The lowest σ level of BBe⁸⁺ at R = 0.45, by local energies

In atomic units and in the 3D continuum, one electron has h = −∇²/2 − 5/r₁ − 4/r₂, with the two centres fixed 0.45 apart. Bound its lowest energy E.

Final and intermediate bounds are rounded outwards (lower ones down, upper ones up), with their coefficients and those of P rounded in the safe direction. Gaps come from the printed bounds.

1. The united atom. Giving the centres 5/9 and 4/9 of the kinetic energy makes h an average of two atoms of charge 9: E ≥ −9²/2 = −40.5.

2. Separation. Put ξ = (r₁ + r₂)/0.45, η = (r₂ − r₁)/0.45, x = (1 − η)/2 and ψ = (ξ + c)^σ·e^(βη − pξ)P(x), with σ = 4.05/(2p) − 1. Then hψ/ψ + 2p²/0.45² = (GP/P − f)/(2r₁r₂), where y = 1/(ξ + c),
f = σ[2pc + σ + 1 − 2(p(c² − 1) + cσ)y + (σ − 1)(c² − 1)y²] and GP = x(1 − x)(4(p² − β²)P + 4βP′ − P″) + (1 − 2x)((2β − 0.45)P − P′).
By Barta's inequality, P > 0 and GP ≥ P·max f prove that h is at least −2p²/R², with R the distance between the centres. P comes from the power series, and a polynomial is nonnegative on [0, 1] if its coefficients' running sums are.
At p = 1.69, σ = 4.05/3.38 − 1 ≈ 0.19822, and c = 0.9 gives f ≤ 0.841 + 0.057y + 0.031y² ≤ 0.880 for 0 < y ≤ 1/1.9.
With β = 0.4, P = 1 − 0.6x + 2x² has GP − 0.880P = 0.07 + 0.2424x + 1.46496x² + 20.23944x³ − 21.5688x⁴, with running sums 0.07, 0.3124, 1.77736, 22.0168, 0.448.
So E ≥ −2·1.69²/0.45² ≥ −28.2084.
At p = 1.53, σ = 4.05/3.06 − 1 ≈ 0.32353, and c = 0.91 gives f ≤ 1.3292 − 0.0203y + 0.0377y² ≤ 1.3292 for 0 < y ≤ 1/1.91.
With β = 0.4, P = 1 − 0.98x + 1.36x² − 0.43x³ + 0.52x⁴ has GP − 1.3292P = 0.0008 + 0.015216x + 0.03156x² − 0.01372x³ − 0.031428x⁴ + 4.59542x⁵ − 4.536272x⁶, with running sums 0.0008, 0.016016, 0.047576, 0.033856, 0.002428, 4.597848, 0.061576.
So E ≥ −2·1.53²/0.45² = −23.12.
At p = 1.517, σ = 4.05/3.034 − 1 ≈ 0.33487, and c = 0.906 gives f ≤ 1.3676 − 0.0211y + 0.0400y² ≤ 1.3676 for 0 < y ≤ 1/1.906.
With β = 0.5, P = 1 − 0.818x + 1.125x² − 0.228x³ + 0.393x⁴ + 0.048x⁵ + 0.094x⁶ has GP − 1.3676P = 0.0004 + 0.0019528x + 0.001026392x² − 0.000469092x³ − 0.000092868x⁴ + 0.015857076x⁵ + 1.63556678x⁶ − 0.853962824x⁷ − 0.771284664x⁸, with running sums 0.0004, 0.0023528, 0.003379192, 0.0029101, 0.002817232, 0.018674308, 1.654241088, 0.800278264, 0.0289936.
So E ≥ −2·1.517²/0.45² ≥ −22.7288.

3. A trial state. Take e^(−1.38ξ)Y with Y = 1 + 0.3η + 0.5η² + 0.1η³. The volume element is (ξ² − η²)dξ dη. So for charges Z₁ and Z₂ and a decay rate w in ξ, ⟨h⟩ = 2⟨w²(ξ² − 1) + (1 − η²)Y′²/Y² − R(Z₁ + Z₂)ξ − R(Z₁ − Z₂)η⟩/(R²⟨ξ² − η²⟩), with separate averages over ξ and η. The weight e^(−2.76ξ) on ξ > 1 gives ⟨ξ⟩ = 94/69 and ⟨ξ²⟩ = 9461/4761. Also
Y² = 1 + 0.6η + 1.09η² + 0.5η³ + 0.31η⁴ + 0.1η⁵ + 0.01η⁶ and (1 − η²)Y′² = 0.09 + 0.6η + 1.09η² − 1.09η⁴ − 0.6η⁵ − 0.09η⁶.
The weight Y² has mean 14981/10500 on |η| < 1, and gives ⟨η⟩ = 3300/14981, ⟨η²⟩ = 18797/44943 and ⟨(1 − η²)Y′²/Y²⟩ = 2336/14981. So
⟨h⟩ ≈ 2(1.38²·0.987188 + 0.1559308 − 4.05·1.362319 − 0.45·0.2202790)/(0.45²(1.987188 − 0.4182409)), and ⟨h⟩ ≤ −22.5398.

Result: −22.7288 ≤ E ≤ −22.5398. Relative to the trial state's total binding, 22.5398, the gaps are 79.7% (united atom), 25.1% (P of degree 2), 2.6% (P of degree 4) and 0.84% (P of degree 6). Numerical separation gives −22.5475 (uncertified), 0.1813 above the lower bound and 0.0077 below the upper. At p = 1.517, the best functions of ξ and η would have max f ≈ 1.36620 and min GP/P ≈ 1.39488 (uncertified), where the proof has 1.3676 for both.
With the centres' own energy 20/0.45, the total lies between 21.7156 and 21.9047, at least 34.2156 above the separated limit −25/2.

Second case. One electron has h = −∇²/2 − 5/r₁ − 4/r₂, with the two centres fixed 0.67 apart.

1. The united atom. As in the last case.

2. Separation. Put ξ = (r₁ + r₂)/0.67, η = (r₂ − r₁)/0.67, x = (1 − η)/2 and ψ = (ξ + c)^σ·e^(βη − pξ)P(x), with σ = 6.03/(2p) − 1. Then hψ/ψ + 2p²/0.67² = (GP/P − f)/(2r₁r₂), where y = 1/(ξ + c),
f = σ[2pc + σ + 1 − 2(p(c² − 1) + cσ)y + (σ − 1)(c² − 1)y²] and GP = x(1 − x)(4(p² − β²)P + 4βP′ − P″) + (1 − 2x)((2β − 0.67)P − P′).
At p = 2.4, σ = 6.03/4.8 − 1 = 0.25625, and c = 1 gives f ≤ 1.56 − 0.13y ≤ 1.56 for 0 < y ≤ 1/2.
With β = 1, P = 1 − 0.3x + 3.6x² + 3x³ + 6.7x⁴ has GP − 1.56P = 0.07 + 0.249x − 0.182x² − 0.01x³ + 184.255x⁴ − 54.574x⁵ − 127.568x⁶, with running sums 0.07, 0.319, 0.137, 0.127, 184.382, 129.808, 2.24.
So E ≥ −2·2.4²/0.67² ≥ −25.663.
At p = 2.18, σ = 6.03/4.36 − 1 ≈ 0.38303, and c = 0.9 gives f ≤ 2.033 + 0.054y + 0.045y² ≤ 2.074 for 0 < y ≤ 1/1.9.
With β = 0.9, P = 1 − 0.95x + 2.27x² + 0.29x³ + 2.23x⁴ + 1.58x⁵ has GP − 2.074P = 0.006 + 0.0064x + 0.0274x² − 0.037848x³ + 0.095672x⁴ + 67.789704x⁵ − 42.26104x⁶ − 24.915968x⁷, with running sums 0.006, 0.0124, 0.0398, 0.001952, 0.097624, 67.887328, 25.626288, 0.71032.
So E ≥ −2·2.18²/0.67² ≥ −21.174.

3. A trial state. Take e^(−1.9ξ)Y with Y = 1 + 0.7η + 1.2η² + 0.4η³. The weight e^(−3.8ξ) on ξ > 1 gives ⟨ξ⟩ = 24/19 and ⟨ξ²⟩ = 601/361. Also
Y² = 1 + 1.4η + 2.89η² + 2.48η³ + 2η⁴ + 0.96η⁵ + 0.16η⁶ and (1 − η²)Y′² = 0.49 + 3.36η + 6.95η² + 2.4η³ − 6η⁴ − 5.76η⁵ − 1.44η⁶.
The weight Y² has mean 5011/2100 on |η| < 1, and gives ⟨η⟩ = 11548/25055, ⟨η²⟩ = 38267/75165 and ⟨(1 − η²)Y′²/Y²⟩ = 2942/5011. So
⟨h⟩ ≈ 2(1.9²·0.66482 + 0.587108 − 6.03·1.26316 − 0.67·0.460906)/(0.67²(1.66482 − 0.509107)), and ⟨h⟩ ≤ −19.038.

Result: −21.174 ≤ E ≤ −19.038. Relative to the trial state's total binding, 19.038, the gaps are 113% (united atom), 34.8% (P of degree 4) and 11.2% (P of degree 5). Numerical separation gives −19.056 (uncertified). At p = 2.18, the best functions of ξ and η would have max f ≈ 2.0678 and min GP/P ≈ 2.6021 (uncertified), where the proof has 2.074 for both.
With the centres' own energy 20/0.67, the total lies between 8.676 and 10.813, at least 21.176 above the separated limit −25/2.